Ranking 4 shapes of H₇⁶⁺

Shape I: Sites 1–7 are fixed at (0,2,2), (1,0,1), (1,1,0), (1,2,1), (1,3,0), (2,2,2) and (3,2,1), in units of 1.6/√2.
Shape II: Sites 1–7 are fixed at (0,0,1), (0,1,0), (0,2,1), (1,0,0), (1,1,1), (1,2,2) and (2,2,1), in units of 1.6/√2.
Shape III: Sites 1–7 are fixed at (0,0,0), (0,0,2), (0,1,1), (1,0,1), (1,1,2), (1,2,1) and (2,1,1), in units of 1.6/√2.
Shape IV: Sites 1–7 are fixed at (0,0,0), (0,0,2), (0,1,1), (1,1,0), (1,1,2), (2,2,0) and (2,2,2), in units of 1.6/√2.
Each site holds a proton. An electron in ℝ³ has H = −½Δ − Σ Zᵢ/rᵢ in atomic units, Zᵢ being the 7 charges and rᵢ its distances to them. How do I, II, III and IV rank by the ground energy E, and by E + U with the nuclear repulsion U?

Bounds are rounded outwards (lower ones down, upper ones up). Differences and the percentage come from the printed bounds.

First, each one's point group, its repulsion, and the upper bound from an atomic orbital exp(−Zᵢrᵢ) on the best site:
I (C₂): U = 6/1.6 + 4/√5.12 + 8/√7.68 + 1/3.2 + 2/√12.8 is in [9.2760, 9.2761]. Site 4 feels the potential 4/1.6 + 2/2.26 ≈ 3.38, and gives E ≤ −3.58.
II (C₁): U = 12/1.6 + 2/√5.12 + 5/√7.68 + 2/3.2 is in [10.8131, 10.8132]. Site 5 feels the potential 6/1.6 ≈ 3.75, and gives E ≤ −3.85.
III (Cs): U = 13/1.6 + 3/√5.12 + 5/√7.68 is in [11.2550, 11.2551]. Site 3 feels the potential 5/1.6 + 1/2.26 ≈ 3.57, and gives E ≤ −3.72.
IV (Cs): U = 8/1.6 + 3/√5.12 + 6/√7.68 + 2/3.2 + 2/√15.36 is in [9.6261, 9.6262]. Site 3 feels the potential 4/1.6 + 2/2.77 ≈ 3.22, and gives E ≤ −3.44.

By Lieb's monotonicity theorem, E can't fall if none of the 21 distances shrinks.
E(III) ≤ E(I): sending III's sites 1–7 to I's 1, 2, 4, 6, 3, 5, 7 stretches R₁₂ from 2.26 to 2.77, R₁₄ from 1.6 to 2.26, R₁₇ from 2.77 to 3.58, R₂₃ from 1.6 to 2.26, R₂₄ from 1.6 to 2.77, R₂₆ from 2.77 to 3.58 and 6 more.
E(III) ≤ E(IV): sending III's sites 1–7 to IV's 1, 2, 3, 4, 5, 7, 6 stretches R₁₆ from 2.77 to 3.92, R₁₇ from 2.77 to 3.2, R₂₄ from 1.6 to 2.77, R₂₆ from 2.77 to 3.2, R₂₇ from 2.77 to 3.92, R₃₆ from 1.6 to 2.77 and 5 more.

Write E = −k²/2. Relative to −½Δ + k²/2, each k/rᵢ has the eigenvalue 1/n on the nth shell of Sturmians (hydrogen orbitals with exponent k) about its site. Raising these to 1/(N+1) past shell N can only strengthen the attraction, and dropping them only weaken it, so finite matrices enclose E (Birman–Schwinger). The table has these enclosures, and how many of the 6 pairs they order.
N | I | II | III | IV | by E | by E+U | time
2 | [−4.81, −2.29] | [−5.03, −2.75] | [−5.08, −2.90] | [−4.88, −2.40] | 0 | 0 | 50 ms
4 | [−3.89, −3.58] | [−4.33, −4.08] | [−4.48, −4.28] | [−3.96, −3.58] | 4 | 5 | 90 ms
6 | [−3.845, −3.809] | [−4.294, −4.263] | [−4.450, −4.422] | [−3.903, −3.853] | 6 | 6 | 0.4 s
8 | [−3.838, −3.821] | [−4.288, −4.274] | [−4.444, −4.430] | [−3.895, −3.876] | 6 | 6 | 1.9 s

With the best bounds above, the differences in E are II − III in [0.142, 0.170], IV − II in [0.379, 0.412] and I − IV in [0.038, 0.074]. So III < II < IV < I. The widest enclosure is 3.2% of the least difference between III and I, 0.592. The single orbitals wrongly put II below III and I below IV. The differences in E + U are IV − I in [0.276, 0.313], II − IV in [0.774, 0.809] and III − II in [0.271, 0.300]. So I < IV < II < III.